Inner projections for two electrons on a sphere

Two electrons on the surface of a sphere in ℝ³ have H = −½(∇₁² + ∇₂²) + V, with V = 0.8/r along the chord r, for unit radius. For a radius of 0.8 bohr the energy is E/0.64 hartree. E is the lowest level of symmetry ¹P°, whose states are functions of r times z₁ + z₂.

Bounds are rounded outwards (lower ones down, upper ones up). Gaps come from the printed numbers.

Write the state as f(r) times the free state with orbital momenta 0 and 1. On f, H = 1 + K + V, and means ⟨…⟩ have the weight r(4 − r²) on [0, 2]. Here Krᵏ = ¼k(k + 4) rᵏ − k² rᵏ⁻², so Kr = −1/r + (5/4)r and Kr² = −4 + 3r². Its levels are 0, 3, 8, … ⟨Krᵏ⟩ = 0 and ⟨r⟩ = 16/15 give ⟨r⁻¹⟩ = 4/3, ⟨r²⟩ = 4/3, ⟨r³⟩ = 64/35, ⟨r⁴⟩ = 8/3 and ⟨r⁵⟩ = 256/63.

Schwarz's inequality gives V ≥ |g⟩⟨g|/⟨g²/V⟩ for any g. Choosing g = (K − ε)f makes this weaker repulsion solvable: it lifts as many of K's levels above ε as the quadratic form G = ⟨fg⟩ + ⟨g²/V⟩ has negative directions. Try f = 1 + (4/5)r, with Kf = −(4/5)/r + r and 1/V = r/0.8:
⟨f²⟩ = ⟨1 + (8/5)r + (16/25)r²⟩ = 1 + 128/75 + 64/75 = 89/25
⟨f Kf⟩ = ⟨−(4/5)/r − 16/25 + r + (4/5)r²⟩ = −16/15 − 16/25 + 16/15 + 16/15 = 32/75
⟨rf²⟩ = ⟨r + (8/5)r² + (16/25)r³⟩ = 16/15 + 32/15 + 1024/875 = 3824/875
⟨rf Kf⟩ = ⟨−4/5 − (16/25)r + r² + (4/5)r³⟩ = −4/5 − 256/375 + 4/3 + 256/175 = 3448/2625
⟨r(Kf)²⟩ = ⟨(16/25)/r − (8/5)r + r³⟩ = 64/75 − 128/75 + 64/35 = 512/525.
So G ≈ 1.6457 − 6.8438ε + 5.4629ε², negative from 0.325 to 0.928. Hence E − 1 ≥ 0.928. This f has the exact cusp, so (K + V)f = 16/25 + r, with mean 0.93243 and variance 0.00367. Temple's bound with the free level 3 is 0.930.

At ε = 0.931, one level must be lifted:
f = 1 + 0.77r − 0.038r²
g = −0.77/r − 0.779 + 0.24563r − 0.078622r²
⟨fg⟩ ≈ ⟨−0.77/r − 1.3719 − 0.32494r + 0.1401151r² − 0.06987288r³ + 0.002987636r⁴⟩ ≈ −2.67815
⟨g²/V⟩ ≈ ⟨0.741125/r + 1.499575 + 0.2857135r − 0.3270171r² + 0.228534r³ − 0.0482798r⁴ + 0.007726774r⁵⟩ ≈ 2.67702.
G ≈ −0.00113 < 0, so E − 1 ≥ 0.931. Bazley's projection on 1, 2, 4, 8 and 16 of K's eigenfunctions gives 0.750, 0.842, 0.887, 0.910 and 0.921.

Building f from the first n of 1, r, r², …, with Rayleigh–Ritz in the same, encloses E − 1. Gaps are relative to V's shift of this level, about 0.931.
n | lower | upper | gap | time
2 | 0.9300 | 0.9317 | 0.18% | 10 ms
3 | 0.931352 | 0.931399 | 0.0050% | 10 ms
4 | 0.9313933 | 0.9313952 | 0.00020% | 20 ms
6 | 0.9313950901 | 0.9313950933 | 3.4×10⁻⁷% | 20 ms
So 1.9313950901 ≤ E ≤ 1.9313950933.